Bounds on the spin states of ions of spin 1 and 3/2 joined by a ligand at 90°

The cluster has seven orbitals and nine electrons, with model parameters in eV:
- ion A: orbitals d₁ and d₂ at ε = −4.4; U = 4, J = 0.8
- ligand L: orbitals x and y at ε = −6; U = 3, J = 0.6
- ion B: orbitals d₁, d₂ and d₃ at ε = −6.8; U = 4, J = 0.8
Each atom has Σ εᵢnᵢ + U Σ nᵢ↑nᵢ↓, plus Kanamori's (U − 5J/2)nᵢnⱼ − 2J Sᵢ·Sⱼ + J(c†ᵢ↑c†ᵢ↓cⱼ↓cⱼ↑ + h.c.) for each pair of its orbitals. The hopping −t Σσ (c†ᵢσ cⱼσ + h.c.) has t = 0.85 for A(d₁)–L(x), A(d₁)–L(y) and B(d₁)–L(y); t = −0.85 for B(d₁)–L(x); t = −0.1 for A(d₁)–B(d₁).

E(S) is this finite model's lowest energy with total spin S, measured from −34.8 eV, the rounded minimum without hopping. Which spin is lowest, and how much of the Hilbert space does a proof need?

Bounds are rounded outwards (lower ones down, upper ones up, after a tiny safety margin that can shift even round values). Differences and percentages come from the printed numbers.

Write n(s) for an atom with n electrons and spin s. The atomic multiplets used below are
- A: 1(1/2) at −4.4; 2(1) at −7.2; 2(0) at −5.6; 3(1/2) at −5.2
- L: 2(1) at −10.8; 2(0) at −9.6 and −8.4; 3(1/2) at −12; 4(0) at −12
- B: 2(1) at −12; 3(3/2) at −15.6; 3(1/2) at −13.2; 4(1) at −13.6; 4(0) at −12

Sort the states of spin S into classes by the multiplet on each atom. If a state's parts have lengths xₖ, then ⟨H⟩ ≥ Σ fₖxₖ² − 2Σ τₖₗxₖxₗ, where fₖ is class k's atomic energy and τₖₗ, for l < k, is the norm of the hopping between two classes. So this comparison matrix's lowest eigenvalue bounds E(S) from below. H also conserves the parity of the electron count in each of {A(d₁), L(x), L(y), B(d₁)}, A(d₂), B(d₂) and B(d₃), so each parity sector can have its own matrix, and E(S) is at least the least of their bounds. Numerically a lowest state lies in (even, odd, odd, odd) for S = 1/2, 3/2 and 5/2. There the matrix has 19 classes for S = 1/2, 14 classes for S = 3/2 and four classes for S = 5/2, of which the table lists the main ones.

class | A L B | f | τ to earlier rows, S = 1/2 | τ to earlier rows, S = 3/2 | τ to earlier rows, S = 5/2 | x² at the bound, S = 5/2 | true weight
1 | 2(1) 4(0) 3(3/2) | 0 | – | – | – | 0.680 | 0.691
2 | 2(0) 4(0) 3(3/2) | 1.6 | no such state | – | no such state | – | –
3 | 2(1) 3(1/2) 4(1) | 2 | 1.20 to 1 | 1.20 to 1 | 1.20 to 1 | 0.149 | 0.144
4 | 3(1/2) 3(1/2) 3(3/2) | 2 | 1.20 to 1, 0.0577 to 3 | 1.20 to 1, 1.20 to 2, 0.100 to 3 | 1.20 to 1, 0.100 to 3 | 0.149 | 0.144
5 | 2(1) 4(0) 3(1/2) | 2.4 | 1.20 to 3 | 1.20 to 3 | no such state | – | –
6 | 2(0) 3(1/2) 4(1) | 3.6 | 0.0817 to 4 | 1.20 to 2, 0.0817 to 4 | no such state | – | –
7 | 2(1) 3(1/2) 4(0) | 3.6 | 1.20 to 5 | 1.20 to 5 | no such state | – | –
8 | 2(0) 4(0) 3(1/2) | 4 | 1.20 to 6 | no such state | no such state | – | –
9 | 3(1/2) 3(1/2) 3(1/2) | 4.4 | 0.100 to 3, 1.20 to 5, 0.0577 to 6, 0.100 to 7, 1.20 to 8 | 0.0817 to 3, 1.20 to 5, 0.0577 to 6, 0.100 to 7 | no such state | – | –
10 | 1(1/2) 4(0) 4(1) | 4.8 | 0.115 to 1, 1.47 to 3, 0.0408 to 5, 0.850 to 6, 0.0707 to 8 | 0.0913 to 1, 0.0707 to 2, 1.47 to 3, 0.0817 to 5, 0.850 to 6 | no such state | – | –
11 | 3(1/2) 2(1) 4(1) | 5.2 | 1.20 to 3, 0.694 to 4, 1.04 to 6, 1.20 to 9 | 1.20 to 3, 1.20 to 4, 1.04 to 6, 0.981 to 9 | 1.20 to 3, 1.20 to 4 | 0.022 | 0.021
12 | 3(1/2) 4(0) 2(1) | 5.6 | 0.115 to 1, 1.39 to 4, 0.0408 to 5, 0.0707 to 8, 0.981 to 9 | 0.0913 to 1, 0.0707 to 2, 1.39 to 4, 0.0817 to 5, 0.981 to 9 | no such state | – | –
13 | 3(1/2) 2(0) 4(1) | 6.4 | 1.04 to 3, 0.981 to 4, 0.601 to 6, 0.694 to 9 | 1.04 to 3, 0.981 to 4, 0.601 to 6, 0.694 to 9 | no such state | – | –
14 | 3(1/2) 2(0) 4(1) | 7.6 | 1.04 to 3, 0.981 to 4, 0.601 to 6, 0.694 to 9 | 1.04 to 3, 0.981 to 4, 0.601 to 6, 0.694 to 9 | no such state | – | –

With their entries unrounded, the whole matrices' lowest eigenvalues are at least −1.6228, −1.7807 and −1.1253. Next, keep all states below a cut in f. Alone they give an upper bound. Keeping their coupling to the rest, whose own block is replaced by floors from its comparison matrix, gives a lower bound. For S = 5/2 the cuts keep 1, 11, 17 and 21 of 21 states. The last row is a verified diagonalization, and the others took 2.0 s in all.

method | E(1/2) | E(3/2) | E(5/2)
classes by charge alone | ≥ −2.3525 | ≥ −2.3448 | ≥ −1.1847
classes by multiplet | ≥ −2.2978 | ≥ −2.3366 | ≥ −1.1847
classes by multiplet and parity | ≥ −1.6228 | ≥ −1.7807 | ≥ −1.1253
cut at 1 eV | [−1.623, 0.001] | [−1.781, 0.001] | [−1.126, 0.001]
cut at 3 eV | [−1.518, −0.972] | [−1.275, −0.972] | [−1.097, −0.973]
cut at 6 eV | [−1.0874, −1.0202] | [−1.0910, −1.0510] | [−1.0969, −1.0968]
cut at 10 eV | [−1.0874, −1.0873] | [−1.0910, −1.0909] | [−1.0969, −1.0968]
all states | [−1.08733, −1.08732] | [−1.09096, −1.09095] | [−1.09690, −1.09689]

For S = 5/2 the multiplet bound in the sector shown misses the last row's upper end by 0.02841 eV, or 2.6% of |E(5/2)|, which measures the gain from hopping. Making the true state's couplings between classes all negative changes nothing, so the slack comes from its parts not attaining the norms and floors. The ground state is a sextet, and the quartet is 5.93 to 5.95 meV higher. Given its upper bound, the rows down to the cut at 6 eV already exclude the other spins shown. Comparing the bounds by multiplet and parity with each other would wrongly favour S = 3/2. Successive intervals from S = 1/2 are in the ratio 1 : 1.64, where a Heisenberg coupling gives 1 : 5/3 and pure double exchange gives equal ones.

With every hopping scaled, the bound by multiplet and parity and a numerical eigenvector give these brackets.

factor | E(1/2) | E(3/2) | E(5/2) | width/|E(5/2)|
0.25 | [−0.0931, −0.0881] | [−0.0951, −0.0880] | [−0.0890, −0.0879] | 1.3%
0.5 | [−0.385, −0.328] | [−0.414, −0.328] | [−0.3354, −0.3288] | 2.0%
1.5 | [−3.527, −2.037] | [−3.676, −2.045] | [−2.115, −2.059] | 2.7%
2 | [−6.093, −3.079] | [−5.743, −3.260] | [−3.196, −3.112] | 2.7%